A one-dimensional cluster ABCD with contact forces

The real line holds one particle A of mass 2, one particle B of mass 1, one particle C of mass 1 and one particle D of mass 2. H = Σpᵢ²/2mᵢ + Σgᵢⱼδ(xᵢ − xⱼ) over six pairs (ħ = 1), where g(AB) = −3, g(AC) = −3, g(AD) = −2, g(BC) = 1, g(BD) = 2 and g(CD) = −2. Is ABCD stable, and where is the bottom E of its spectrum?

Decimal bounds, including those on the margin of stability, are rounded outwards (lower ones down, upper ones up). Percentages come from the printed bounds.

A pair of reduced mass μ has the cusp exp(−κ|x|), with κ = −μg: κ(AB) = 3 × 2/3 = 2, κ(AC) = 3 × 2/3 = 2, κ(AD) = 2 × 1 = 2, κ(BC) = −1 × 1/2 = −1/2, κ(BD) = −2 × 2/3 = −4/3 and κ(CD) = 2 × 2/3 = 4/3. So AB is bound at −½ × 2 × 3 = −3, AC is bound at −½ × 2 × 3 = −3, AD is bound at −½ × 2 × 2 = −2 and CD is bound at −½ × 4/3 × 2 = −4/3.

Hall–Post: the internal kinetic energy is the sum of the pairs' relative ones with weights (mᵢ + mⱼ)/6, and each weight divides that pair's energy. Dropping the BC and BD repulsion leaves E ≥ −3/(1/2) − 3/(1/2) − 2/(2/3) − (4/3)/(1/2) = −53/3 ≥ −17.6667.

Barta: E is at least the least Hψ/ψ of any positive ψ. The product ψ of the six cusps cancels every δ, and decays in each gap at the rate a = Σκ of the pairs spanning it. With vᵢ = −∂ᵢ ln ψ/mᵢ, the twelve orderings up to reflection have
ordering | a | v | Hψ/ψ = −Σ½mv² | probability, rounded to sum to 1
ABCD | 6, 13/6, 2 | −3, 23/6, 1/6, 1 | −625/36 | 0.0092
ABDC | 6, 13/6, 17/6 | −3, 23/6, −1/3, 17/6 | −737/36 | 0.0065
ACBD | 6, 29/6, 2 | −3, 7/6, 17/6, 1 | −529/36 | 0.0041
ACDB | 6, 29/6, 1/6 | −3, 7/6, 7/3, 1/6 | −545/36 | 0.0494
ADBC | 6, 4, 17/6 | −3, 1, 7/6, 17/6 | −529/36 | 0.0035
ADCB | 6, 4, 1/6 | −3, 1, 23/6, 1/6 | −625/36 | 0.0597
BACD | 1/6, 13/6, 2 | −1/6, −1, 1/6, 1 | −73/36 | 0.3309
BADC | 1/6, 13/6, 17/6 | −1/6, −1, −1/3, 17/6 | −185/36 | 0.2335
BCAD | 1/6, 4, 2 | −1/6, −23/6, 1, 1 | −337/36 | 0.1792
BDAC | 1/6, 29/6, 17/6 | −1/6, −7/3, 1, 17/6 | −377/36 | 0.1047
CABD | 17/6, 29/6, 2 | −17/6, −1, 17/6, 1 | −361/36 | 0.0087
CBAD | 17/6, 4, 2 | −17/6, −7/6, 1, 1 | −241/36 | 0.0106
The least value, in ABDC, proves E ≥ −737/36 ≥ −20.4723. The probabilities go as 1/Πa, and averaging with their unrounded values gives E ≤ −6.9927.

The v need not be a gradient. Squaring ∂ᵢ + mᵢvᵢ proves E ≥ −max Σ½mv² whenever the separation speeds of two neighbours, before and after their exchange, add up to at least −2g: 6 for AB, 6 for AC, 4 for AD, −2 for BC, −4 for BD and 4 for CD. The optimum rounds to this, with v reversed and negated in mirror images.
ordering | v | Σ½mv²
ABCD | −1.94, 2.97, −0.98, 0.94 | 9.53785
ABDC | −1.75, 3.16, −0.58, 1.5 | 9.5167
ACBD | −2.27, 0.8, 2.75, 0.5 | 9.50415
ACDB | −2.36, 0.74, 1.92, 0.17 | 9.54425
ADBC | −2.48, 1.11, 0.85, 1.89 | 9.5298
ADCB | −2.06, 0.38, 3.2, 0.16 | 9.5208
BACD | −2.42, −1.33, 0.92, 2.09 | 9.4884
BADC | −2.2, −1.11, 0.52, 3.35 | 9.53375
BCAD | −0.39, −3.55, 0.2, 1.76 | 9.5149
BDAC | −0.18, −1.97, 0.4, 3.3 | 9.5021
CABD | −3.25, −0.32, 2.77, 0.56 | 9.5337
CBAD | −3.04, −1.88, 1.03, 1.44 | 9.5225
In BDAC, for instance, BD has −1.79 − 2.21 = −4 with DBAC, DA has 2.37 + 1.63 = 4 with BADC and AC has 2.9 + 3.1 = 6 with BDCA. Hence E ≥ −9.54425.

For an upper bound, let the rate in a gap depend freely on the two groups that it separates: a = 5.2 for A–BCD, 0.87 for B–ACD, 3.1 for C–ABD, 3.1 for D–ABC, 3.6 for AB–CD, 4.6 for AC–BD and 4.1 for AD–BC.
ordering | probability, rounded to sum to 1 | v | Σ½mv² | contacts Σga
ABCD | 0.0292 | −2.6, 1.6, 0.5, 1.55 | 10.57 | −15.6 + 3.6 − 6.2 = −18.2
ABDC | 0.0292 | −2.6, 1.6, 0.25, 3.1 | 12.91 | −15.6 + 7.2 − 6.2 = −14.6
ACBD | 0.0229 | −2.6, 0.6, 1.5, 1.55 | 10.47 | −15.6 + 4.6 + 6.2 = −4.8
ACDB | 0.0814 | −2.6, 0.6, 1.865, 0.87 | 10.80 | −15.6 − 9.2 + 1.74 = −23.06
ADBC | 0.0257 | −2.6, 0.55, 1, 3.1 | 12.37 | −10.4 + 8.2 + 3.1 = 0.9
ADCB | 0.0914 | −2.6, 0.55, 3.23, 0.87 | 12.66 | −10.4 − 8.2 + 0.87 = −17.73
BACD | 0.1745 | −0.87, −1.365, 0.5, 1.55 | 4.769 | −2.61 − 10.8 − 6.2 = −19.61
BADC | 0.1745 | −0.87, −1.365, 0.25, 3.1 | 7.109 | −2.61 − 7.2 − 6.2 = −16.01
BCAD | 0.1533 | −0.87, −3.23, 0.5, 1.55 | 8.247 | 0.87 − 12.3 − 6.2 = −17.63
BDAC | 0.1366 | −0.87, −1.865, 0.75, 3.1 | 9.224 | 1.74 − 9.2 − 9.3 = −16.76
CABD | 0.0383 | −3.1, −0.75, 1.5, 1.55 | 8.895 | −9.3 − 13.8 + 6.2 = −16.9
CBAD | 0.0430 | −3.1, −1, 0.5, 1.55 | 7.958 | 3.1 − 12.3 − 6.2 = −15.4
The unrounded entries give E ≤ −8.5030, and sums of 3, 8 and 24 such functions give −8.6075, −8.7737 and −8.8101 (1.2 s).

Against E ≤ −8.8101, relative gaps are 101% for Hall–Post, 132% for Barta and 8.0% for the unrounded v, whose bound is −9.5188 (20 ms). Dropping the BC repulsion lowers that to −10.102. Dropping the BD repulsion lowers that to −10.695. Uncertified, the optimum's multipliers (and the trial state) give probability 0.139 (0.160) to BADC, 0.112 (0.149) to BACD and 0.145 (0.142) to BCAD, the trial state's three likeliest orderings, while ⟨δ⟩ is 1.34 (1.12) for AB, 2.28 (2.34) for AC, 2.35 (2.41) for AD, 0.28 (0.59) for BC, 0.15 (0.50) for BD and 2.03 (2.01) for CD.

The same bound on the fragments gives thresholds of at least −8.3733 for B + ACD, at least −5.3373 for D + ABC, −13/3 for AB + CD, at least −4.2035 for C + ABD, −3 for AC + BD, −2 for AD + BC and at least −1.3334 for A + BCD. So ABCD is stable, by at least 0.4368, or about 5.0% of |E|.